Which excitation classes a density-matrix bound needs: BeAlH, (4e, 7o)

The model geometry is Cs, with these bond lengths in Å: Be–Al 2.54; Al–H 1.66. Angle: H–Al–Be 92°. H is the Coulomb Hamiltonian of 4 electrons in the 7 natural orbitals of a ¹A′ CASSCF/def2-SVP solution, with 7 inner orbitals (6 a′, 1 a″) kept full. This finite model is defined by its integrals in double precision, and its lower bounds say nothing about the continuum.

Orbitals (Cs labels; main atomic weights):
1 (a′): σ(Be–Al); Al 3s 52%, Be 2s 23%
2 (a′): mixed; Be 2s 58%, Al 3p 22%
3 (a′): σ(Be–Al); Al 3p 52%, Be 2p 35%
4 (a″): π(Be–Al); Be 2p 52%, Al 3p 44%
5 (a′): Be 2p
6 (a″): π*(Be–Al); Be 2p 47%, Al 3p 46%
7 (a′): σ*(Be–Al); Be 2p 54%, Al 3p 26%, non-valence 11%

The determinant Φ with occupations |2200000⟩ lies at −256.9184 hartree. E is H's lowest singlet eigenvalue, in millihartree (mEh) from there, and −E will be called the correlation energy. If operators are sorted by whether each index is filled or empty in Φ, which classes tighten the lower bound?

Energy bounds are rounded outwards (lower ones down, upper ones up). The gaps and percentages that follow come from the printed numbers.

⟨H⟩ is linear in the one- and two-electron density matrices (the moments), so its minimum under conditions that every state obeys is a lower bound, here certified in interval arithmetic. The minimizing moments are called the optimum. With annihilators a, occupations n = a†a and their total N, ⟨B†B⟩ ≥ 0 for any linear combination B of monomials aa (D), a†a† (Q) or a†a (G). For aaa (T1) or a†aa (T2), the three-electron terms cancel in ⟨B†B + BB†⟩ ≥ 0. The moments are spin-invariant, and obey the sum rules ⟨X(N − 4)⟩ = ⟨XS_z⟩ = 0 for X = 1 or a†a.

Full CI (106 ¹A′ functions) gives a state Ψ with the leading weights |2200000⟩ 0.831, |2020000⟩ 0.066, |1101010⟩ 0.018, |2000200⟩ 0.015, |2002000⟩ 0.013, |1110001⟩ 0.012 and occupations 1.909, 1.744, 0.163, 0.067, 0.053, 0.042, 0.022. Ψ proves E ≤ −72.9200 and is numerically exact, so a lower bound's gap to that is its own slack. DQG gives E ≥ −77.98 in 0.1 s, a gap of 5.06 mEh, or 6.9% of the correlation energy.

Write o for an annihilator on the filled orbitals 1 and 2, and v for one on the empty 3, 4, 5, 6 and 7. The column Φ has ⟨B†B⟩, or ⟨B†B + BB†⟩, in Φ for a monomial B on distinct spin orbitals. Moments are uncertified. Barring one class of monomials from the B of DQG gives:
class | monomials | Φ | E ≥ without it | factor on the gap
oo (D) | C(4,2) = 6 | 1 | −94.7 | ×4.30
ov (D) | 4×10 = 40 | 0 | −88.06 | ×2.99
vv (D) | C(10,2) = 45 | 0 | −102.4 | ×5.83
o†o† (Q) | C(4,2) = 6 | 0 | −78.87 | ×1.18
o†v† (Q) | 4×10 = 40 | 0 | −78.37 | ×1.08
v†v† (Q) | C(10,2) = 45 | 1 | −78.87 | ×1.18
o†o (G) | 4×4 = 16 | 0 | −111.5 | ×7.62
o†v (G) | 4×10 = 40 | 0 | −128.1 | ×10.9
v†o (G) | 10×4 = 40 | 1 | −114.5 | ×8.22
v†v (G) | 10×10 = 100 | 0 | −98.5 | ×5.06

Without vv, the optimum violates D, for example on orbitals 2 [mixed], 3 [σ(Be–Al)] and 5 [Be 2p]. Take B₁ = a₂↓a₂↑, B₂ = a₃↓a₃↑ and B₃ = a₅↓a₅↑.
rounded mean of | Ψ | optimum
B₁†B₁ = n₂↑n₂↓ | 0.850 | 0.770
B₂†B₂ = n₃↑n₃↓ | 0.073 | 0.088
B₃†B₃ = n₅↑n₅↓ | 0.025 | −0.008
B₁†B₂ = a†₂↑a†₂↓a₃↓a₃↑ | −0.239 | −0.277
B₁†B₃ = a†₂↑a†₂↓a₅↓a₅↑ | −0.116 | −0.137
B₂†B₃ = a†₃↑a†₃↓a₅↓a₅↑ | 0.030 | −0.050
The last column's −0.008 for B₃ is already impossible, and the cross terms make it worse. For B = B₁ + 2B₂ + 2B₃, ⟨B†B⟩ = 0.770 + 4×0.088 − 4×0.008 − 4×0.277 − 4×0.137 − 8×0.050 = −0.966, against 0.062 in Ψ.

Without o†v, the optimum violates G, for example on orbitals 1 [σ(Be–Al)], 2 [mixed], 4 [π(Be–Al)] and 6 [π*(Be–Al)]. Take B₁ = a†₄↓a₁↓, B₂ = a†₁↑a₄↑ and B₃ = a†₂↓a₆↓.
rounded mean of | Ψ | optimum
B₁†B₁ = n₁↓(1−n₄↓) = n₁↓ − n₁↓n₄↓ | 0.937 | 0.803
B₂†B₂ = (1−n₁↑)n₄↑ = n₄↑ − n₁↑n₄↑ | 0.016 | 0.058
B₃†B₃ = (1−n₂↓)n₆↓ = n₆↓ − n₂↓n₆↓ | 0.013 | 0.050
B₁†B₂ = a†₁↓a₄↓a†₁↑a₄↑ = a†₁↑a†₁↓a₄↓a₄↑ | −0.084 | −0.208
B₁†B₃ = a†₁↓a₄↓a†₂↓a₆↓ = a†₁↓a†₂↓a₆↓a₄↓ | 0.013 | 0.174
B₂†B₃ = a†₄↑a₁↑a†₂↓a₆↓ = −a†₂↓a†₄↑a₆↓a₁↑ | −0.002 | 0.010
For B = B₁ + 2B₂ − 2B₃, the last column gives ⟨B†B⟩ = 0.803 + 4×0.058 + 4×0.050 − 4×0.208 − 4×0.174 − 8×0.010 = −0.373, against 0.681 in Ψ.

Now add one three-index class to DQG. An eigenvalue is the least value of a condition's mean square over B with coefficients of norm 1, here at the DQG optimum (– if above −10⁻⁵).
class | monomials | Φ | eigenvalue | E ≥ | gap closed
ooo (T1) | C(4,3) = 4 | 1 | – | −77.98 | 0%
oov (T1) | C(4,2)×10 = 60 | 0 | – | −77.98 | 0%
ovv (T1) | 4×C(10,2) = 180 | 0 | – | −77.98 | 0%
vvv (T1) | C(10,3) = 120 | 1 | – | −77.98 | 0%
o†oo (T2) | 4×C(4,2) = 24 | 0 | – | −77.98 | 0%
o†ov (T2) | 4×4×10 = 160 | 0 | – | −77.98 | 0%
o†vv (T2) | 4×C(10,2) = 180 | 1 | – | −77.98 | 0%
v†oo (T2) | 10×C(4,2) = 60 | 1 | – | −77.98 | 0%
v†ov (T2) | 10×4×10 = 400 | 0 | −0.0047 | −77.48 | 9.9%
v†vv (T2) | 10×C(10,2) = 450 | 0 | −0.0028 | −77.81 | 3.4%

Within v†ov, the DQG optimum violates T2, for example on orbitals 2 [mixed] and 7 [σ*(Be–Al)]. For B = a†₇↓a₇↑a₂↑ (braces are anticommutators), {B†, B} = n₂↑n₇↑(1−n₇↓) + (1−n₂↑)(1−n₇↑)n₇↓ = n₇↓ + n₂↑n₇↑ − n₂↑n₇↓ − n₇↑n₇↓ has the mean 0.0017 in Ψ, but −0.0012 in that optimum. Alone, this inequality gives E ≥ −77.93, closing 1.0% of the gap.

Two classes in the same B also bring their cross terms. The best six of the 21 pairs within T1 or T2:
pair | their separate shares | E ≥ | gap closed
o†ov with v†ov | 0% and 9.9% | −76.69 | 25%
o†vv with v†ov | 0% and 9.9% | −76.76 | 24%
v†ov with v†vv | 9.9% and 3.4% | −76.86 | 22%
o†ov with v†vv | 0% and 3.4% | −77.26 | 14%
o†oo with v†ov | 0% and 9.9% | −77.44 | 11%
v†oo with v†ov | 0% and 9.9% | −77.48 | 9.9%

Across o†ov and v†ov, the DQG optimum violates T2, for example on orbitals 1 [σ(Be–Al)], 2 [mixed] and 3 [σ(Be–Al)]. Take B₁ = a†₁↓a₃↑a₂↑ and B₂ = a†₃↓a₃↑a₁↑.
rounded mean of | Ψ | DQG
{B₁†, B₁} = (1−n₁↓)n₂↑n₃↑ + n₁↓(1−n₂↑)(1−n₃↑) = n₁↓ − n₁↓n₂↑ − n₁↓n₃↑ + n₂↑n₃↑ | 0.0377 | 0.0335
{B₂†, B₂} = n₁↑n₃↑(1−n₃↓) + (1−n₁↑)(1−n₃↑)n₃↓ | 0.0028 | 0.0006
{B₁†, B₂} = −[n₃↑ + (1−n₃↑)]a†₂↑a†₃↓a₁↓a₁↑ = −a†₂↑a†₃↓a₁↓a₁↑ | 0.0013 | 0.0068
In the last column the cross term's size exceeds the Cauchy–Schwarz limit √(0.0335×0.0006) = 0.0045. For B = B₁ − 4B₂, ⟨B†B + BB†⟩ = 0.0335 + 16×0.0006 − 8×0.0068 = −0.0113, against 0.0721 in Ψ. Alone, this 2×2 block gains next to nothing.

Across o†vv and v†ov, the DQG optimum violates T2, for example on orbitals 1 [σ(Be–Al)], 2 [mixed], 3 [σ(Be–Al)], 4 [π(Be–Al)] and 6 [π*(Be–Al)]. Take B₁ = a†₁↓a₆↑a₃↓, B₂ = a†₃↑a₄↑a₂↑, B₃ = a†₄↓a₃↓a₁↑ and B₄ = a†₄↓a₃↓a₂↑, with {B₁†, B₂} = {B₂†, B₃} = 0.
rounded mean of | Ψ | DQG
{B₁†, B₁} = (1−n₁↓)n₃↓n₆↑ + n₁↓(1−n₃↓)(1−n₆↑) = n₁↓ − n₁↓n₃↓ − n₁↓n₆↑ + n₃↓n₆↑ | 0.8774 | 0.8712
{B₂†, B₂} = n₂↑(1−n₃↑)n₄↑ + (1−n₂↑)n₃↑(1−n₄↑) | 0.0847 | 0.0886
{B₃†, B₃} = n₁↑n₃↓(1−n₄↓) + (1−n₁↑)(1−n₃↓)n₄↓ | 0.0864 | 0.0874
{B₄†, B₄} = n₂↑n₃↓(1−n₄↓) + (1−n₂↑)(1−n₃↓)n₄↓ | 0.0277 | 0.0220
{B₁†, B₃} = −[n₃↓ + (1−n₃↓)]a†₄↓a†₆↑a₁↓a₁↑ = −a†₄↓a†₆↑a₁↓a₁↑ | 0.0364 | 0.0419
{B₁†, B₄} = [n₃↓ + (1−n₃↓)]a†₄↓a†₆↑a₂↑a₁↓ = a†₄↓a†₆↑a₂↑a₁↓ | 0.0694 | 0.0729
{B₂†, B₄} = [n₂↑ + (1−n₂↑)]a†₄↑a†₄↓a₃↓a₃↑ = a†₄↑a†₄↓a₃↓a₃↑ | 0.0324 | 0.0360
{B₃†, B₄} = [n₃↓(1−n₄↓) − (1−n₃↓)n₄↓]a†₁↑a₂↑ = (n₃↓ − n₄↓)a†₁↑a₂↑ | −0.0141 | −0.0142
For B = B₁ + 4B₂ − 2B₃ − 9B₄, the last column gives ⟨B†B + BB†⟩ = 0.8712 + 16×0.0886 + 4×0.0874 + 81×0.0220 − 4×0.0419 − 18×0.0729 − 72×0.0360 − 36×0.0142 = −0.1626, against 0.5867 in Ψ. Alone, this 4×4 block gains next to nothing.

From the best pair, classes are added according to the eigenvalue that they expose at the last optimum.
added | eigenvalue | spin-adapted operators | E ≥ | gap over −E | DQG gap closed | seconds
o†ov, v†ov | −0.0072 | 210 | −76.69 | 5.2% | 25% | 0.2
v†vv | −0.0036 | 385 | −75.80 | 3.9% | 43% | 0.7
v†oo | −0.0066 | 410 | −74.741 | 2.5% | 64% | 0.7
o†oo | −0.0017 | 420 | −74.175 | 1.7% | 75% | 0.8
o†vv | −0.0024 | 490 | −73.0521 | 0.18% | 97% | 1.1
ooo, oov, ovv, vvv | not calculated | 637 | −73.0521 | 0.18% | 97% | 1.3

With 33% of the operators, o†ov and v†ov bring 26% of what all of T1 and T2 bring.